Forces and potentials from energy bounds for ¹Σ⁺ and ³Σ⁺ in LiHeH⁴⁺ (line with spacings R and 5R/4, R = 1.25 bohr)

Two electrons move in the continuum around fixed nuclei: H, Li and He lie on a line in that order, with spacings R and 5R/4, where R = 1.25. In atomic units Ĥ = h₁ + h₂ + 1/r₁₂, with h = −∇²/2 − 1/r_H − 3/r_Li − 2/r_He. Energies omit the nuclear repulsion, 3/1.25 + 6/1.5625 + 2/2.8125 ≈ 6.951. The point group is C∞v, of whose rotations about the z axis only multiples of 45° are used to sort the states. In each of the sectors ¹Σ⁺ (totally symmetric) and ³Σ⁺, the levels are E₀ ≤ E₁ ≤ …, with each multiplet counted once. What does an enclosure of E₀ prove about the exact state?

Bounds are rounded outwards (lower ones and ρ down, upper ones up), and the factor 2λ + 2c − s is rounded up. Relative widths come from the printed numbers.

Certified lower bounds on the levels of h include −6.598 (1σ), −4.242 (2σ), −3.020 (3σ) and −2.271 (4σ). Their sums bound the levels of Ĥ, as the repulsion is positive. Bazley's projection, 1/r₁₂ ≥ (Q r₁₂ Q)⁻¹ with Q spanned by the pairs of 38 orbitals, restores part of it:

sector | some low configurations without repulsion | Bazley's E₀ ≥ | Bazley's E₁ ≥
¹Σ⁺ | (1σ)² −13.196, 1σ 2σ −10.840, 1σ 3σ −9.618 | −11.639 | −10.092
³Σ⁺ | 1σ 2σ −10.840, 1σ 3σ −9.618, 1σ 4σ −8.869 | −10.186 | −8.909

A normalized ψ of K correlated Gaussians has λ = ⟨Ĥ⟩ and r = (Ĥ − λ)ψ. Even with half its kinetic energy, h is certified to stay above −12. So with T the electrons' kinetic energy and any s > 0, Ĥ + c ≥ (T + s)/2 for c = 24 + s/2. Given ρ ≤ E₁ and μ ≥ ⟨r|(Ĥ + c)⁻¹|r⟩, the weighted Temple inequality bounds λ − E₀ by ε = μ(ρ + c)/(ρ − λ). Where Bazley's bound on E₀ is closer, ε is the distance to that. The part χ of ψ orthogonal to the exact state lies above ρ and has ⟨χ|Ĥ − E₀|χ⟩ ≤ ε, so ‖χ‖² ≤ b = ε/(ρ − λ) and ⟨χ|T|χ⟩ ≤ τ = 2ε + (2λ + 2c − s)b. By hydrogen's inequality ⟨χ|1/r|χ⟩ ≤ ‖χ‖‖∇χ‖, its 1/r₁₂ is at most √(bτ), and its Σ1/r over both electrons twice that. For an operator A ≥ 0, √⟨A⟩ obeys the triangle inequality, so the exact mean lies between the two values (√⟨ψ|A|ψ⟩ ± √⟨χ|A|χ⟩)², once the larger is divided by 1 − b. Each step is rounded outwards, with μ covering the rounding of λ, and each ± has one more unit in its last digit for the rounding of the root before it.

¹Σ⁺ has ρ = −10.092, s = 5 and c = 26.5. Some smaller bases give:

K | λ | μ | ε | b | τ | √(T in ψ) ± √τ | exact T
32 | −11.4933 | 0.00255 | 0.0299 | 0.0214 | 0.596 | 2.676 ± 0.774 | [3.6, 12.2]
64 | −11.49434 | 0.000320 | 0.00375 | 0.00268 | 0.0746 | 2.676 ± 0.275 | [5.7, 8.8]
128 | −11.494450 | 2.75×10⁻⁵ | 0.000322 | 0.000230 | 0.00640 | 2.6763 ± 0.0801 | [6.74, 7.60]

At K = 256 (44 s), λ = −11.4944588 and μ = 2.76×10⁻⁶. Rounding up, ε = 0.0000323, b = 0.0000323/1.4024588 = 2.31×10⁻⁵, τ = 2·0.0000323 + 25.02·2.31×10⁻⁵ = 0.000643 and √(bτ) = 0.000122.

A | mean in ψ | its root ± √(bound in χ) | exact mean | relative width
T | 7.16232 | 2.6763 ± 0.0255 | [7.02, 7.30] | 3.9%
1/r₁₂ | 1.51797 | 1.2321 ± 0.0112 | [1.490, 1.546] | 3.7%
Σ1/r_H | 1.57100 | 1.2534 ± 0.0158 | [1.531, 1.611] | 5.1%
Σ1/r_Li | 5.26596 | 2.2948 ± 0.0158 | [5.19, 5.34] | 2.8%
Σ1/r_He | 1.40294 | 1.1845 ± 0.0158 | [1.365, 1.441] | 5.4%

³Σ⁺ has ρ = −8.909, s = 5 and c = 26.5. Some smaller bases give:

K | λ | μ | ε | b | τ | √(T in ψ) ± √τ | exact T
32 | −10.1648 | 0.00354 | 0.0212 | 0.0169 | 0.511 | 2.626 ± 0.716 | [3.6, 11.4]
64 | −10.16621 | 0.000357 | 0.00500 | 0.00398 | 0.121 | 2.626 ± 0.349 | [5.1, 8.9]
128 | −10.166352 | 3.23×10⁻⁵ | 0.000452 | 0.000360 | 0.0109 | 2.626 ± 0.106 | [6.3, 7.5]

At K = 256 (50 s), λ = −10.1663631 and μ = 4.00×10⁻⁶. Rounding up, ε = 0.0000560, b = 0.0000560/1.2573631 = 4.46×10⁻⁵, τ = 2·0.0000560 + 27.67·4.46×10⁻⁵ = 0.00135 and √(bτ) = 0.000246.

A | mean in ψ | its root ± √(bound in χ) | exact mean | relative width
T | 6.89424 | 2.6257 ± 0.0369 | [6.70, 7.09] | 5.7%
1/r₁₂ | 0.64895 | 0.8056 ± 0.0158 | [0.623, 0.675] | 8.0%
Σ1/r_H | 1.21628 | 1.1029 ± 0.0223 | [1.167, 1.267] | 8.2%
Σ1/r_Li | 3.70582 | 1.9251 ± 0.0223 | [3.62, 3.80] | 4.9%
Σ1/r_He | 2.68791 | 1.6395 ± 0.0223 | [2.61, 2.77] | 6.0%

The total energy E is E₀ ∈ [λ − ε, λ] plus the centres' own [6.9511, 6.9512]. The virial theorem gives the force on a uniform stretch, −R dE/dR = E + ⟨T⟩:

state | E | E + ⟨T⟩ | dE/dR | the frame tends to
¹Σ⁺ | [−4.5434, −4.5432] | [2.4766, 2.7568] | [−2.21, −1.98] | expand
³Σ⁺ | [−3.2154, −3.2151] | [3.4846, 3.8749] | [−3.10, −2.78] | expand

The exact means are ordered (with overlapping ones in braces) as follows.
T: {³Σ⁺, ¹Σ⁺}
1/r₁₂: ³Σ⁺ < ¹Σ⁺
Σ1/r_H: ³Σ⁺ < ¹Σ⁺
Σ1/r_Li: ³Σ⁺ < ¹Σ⁺
Σ1/r_He: ¹Σ⁺ < ³Σ⁺